The monomer–dimer gas on the honeycomb lattice with two types of bond

The infinite honeycomb lattice has sites A and B in each cell (r₁,r₂). With a bare letter meaning cell 0, the bonds of type 1 are the translates of A–B and A–B(−1,0); those of type 2 are the translates of A–B(0,−1). Dimers cover bonds, no two sharing a site, with activity 2z on type 1 and z on type 2, where z = 1. Bound the pressure p = lim (ln Z)/N per site.

Bounds are rounded outwards (lower ones down, upper ones up). Gaps and percentages come from the printed numbers.

By Heilmann–Lieb the matching polynomial's roots are real, with squares x ≤ 4×4 = 16, as a path continues along bonds of total weight at most 4. So p is the mean of g(x) = ½ ln(1 + x), whose derivatives alternate in sign. By Godsil, ⟨xᵏ⟩ counts closed walks of length 2k on the tree of self-avoiding paths, each outward step weighted by its activity over z.

From any site, the paths of 1, 2, … steps weigh 5, 16, 52, 168, 544, and the closed walks of 2, 4, … steps 5, 5² + 2×2×3 + 4 = 41, 5³ + 2×5×16 + 2×2×3² + 4² + 52 = 389, then 3969 and 42325.
With one ring of 6 bonds per cell, of total weight 16, the mean first departs from that on the tree of all non-reversing paths at k = 6: 465065 − 12×16/2 = 464969.

For k = 0, 1, …, the moments mₖ = ⟨xᵏ⟩ begin 1, 5, 41, 389, 3969, 42325, 464969, 5217973. The means of (16 − x)xᵏ begin 11, 39, 267, 2255, 21179, 212231.

A Gauss, Radau or Lobatto rule replaces the spectrum by a few weighted nodes with the same moments up to order K, fixing none, one or both ends of x's range as nodes. The others are the roots of a polynomial that is orthogonal under the weight which vanishes at those ends. The rule integrates a Hermite interpolant of g, whose remainder has one sign, so rules with a node at 0 give lower bounds and the others upper bounds.
K = 1: Lobatto gives (11/16) g(0) + (5/16) g(16), so p ≥ 0.442.
   Gauss gives g(5), so p ≤ 0.896.
K = 2: Radau gives (16/41) g(0) + (25/41) g(41/5), so p ≥ 0.676.
   Radau gives (121/137) g(39/11) + (16/137) g(16) ≈ 0.66865 + 0.16544, so p ≤ 0.835.
K = 3: Lobatto gives (59/178) g(0) + 0.6223 g(89/13) + (11/238) g(16) ≈ 0 + 0.641 + 0.065, so p ≥ 0.706.
   Gauss, from the roots of 2x² − 23x + 33, gives 0.5921 g((23 − √265)/4) + 0.4079 g((23 + √265)/4) ≈ 0.292 + 0.486, so p ≤ 0.778.
K = 4: Radau, from the roots of 33x² − 487x + 1426, gives (172/713) g(0) + 0.4687 g(4.027) + 0.2901 g(10.73) ≈ 0 + 0.378 + 0.357, so p ≥ 0.735.
   Radau, from the roots of 177x² − 1799x + 2082, gives 0.5286 g(1.332) + 0.4529 g(8.832) + (172/9305) g(16) ≈ 0.224 + 0.518 + 0.026, so p ≤ 0.768.
K = 5: Lobatto, from the roots of 2082x² − 27987x + 71221, gives 0.2175 g(0) + 0.4371 g(3.410) + 0.3380 g(10.03) + 0.007406 g(16) ≈ 0 + 0.324 + 0.406 + 0.010, so p ≥ 0.740.
   Gauss, from the roots of 43x³ − 775x² + 3473x − 2317, gives 0.4063 g(0.8054) + 0.37845 g(5.9231) + 0.215247 g(11.2948) ≈ 0.1200 + 0.3661 + 0.2700, so p ≤ 0.757.
K = 6: Radau, from the roots of 331x³ − 6991x² + 41865x − 62141, gives 0.1720 g(0) + 0.34706 g(2.2221) + 0.31250 g(7.2572) + 0.16844 g(11.641) ≈ 0 + 0.20304 + 0.32986 + 0.21366, so p ≥ 0.7465.
   Radau, from the roots of 30979x³ − 519847x² + 2110833x − 1216453, gives 0.37543 g(0.6881) + 0.366155 g(5.27529) + 0.255582 g(10.8172) + 0.0028376 g(16) ≈ 0.09829 + 0.33624 + 0.31559 + 0.00402, so p ≤ 0.7542.

Gaps are relative to the last row's midpoint, p ≈ 0.750, and some odd K are skipped.
K | p ≥ | p ≤ | gap/p
6 | 0.7465 | 0.7542 | 1.0%
7 | 0.7476 | 0.7515 | 0.52%
8 | 0.7490 | 0.7510 | 0.27%
10 | 0.74962 | 0.75016 | 0.072%
12 | 0.74979 | 0.74995 | 0.021%
14 | 0.749841 | 0.749884 | 0.0057%
15 | 0.749847 | 0.749870 | 0.0031%
These rules and 15 exact moments took 0.1 s. The Mayer series begins 5/2 − 41/4 + 389/6 − 3969/8 ≈ −439.0, with growing terms. Over a range of z, K = 8 gives:
z | p ≥ | p ≤
1/4 | 0.353262 | 0.353283
1/2 | 0.53133 | 0.53162
1 | 0.7490 | 0.7510
2 | 0.9979 | 1.0062
4 | 1.268 | 1.292
10 | 1.646 | 1.704

The covered share of the sites is ρ = ⟨zx/(1 + zx)⟩. Its derivatives in x alternate too, and the rules without the top node are Padé approximants. These are the first few.
ρ ≤ 5z/(1 + 5z) ≤ 0.8334
ρ ≥ 25z/(5 + 41z) ≥ 0.5434
ρ ≤ (10z + 33z²)/(2 + 23z + 33z²) ≤ 0.7414
ρ ≥ (165z + 1082z²)/(33 + 487z + 1426z²) ≥ 0.6408
ρ ≤ (215z + 2112z² + 2317z³)/(43 + 775z + 3473z² + 2317z³) ≤ 0.7028
K = 15 gives 0.68194 ≤ ρ ≤ 0.68214. The Bethe approximation, which ignores rings, gives p ≈ 0.74964, and that lies 0.028% of p below the lower bound.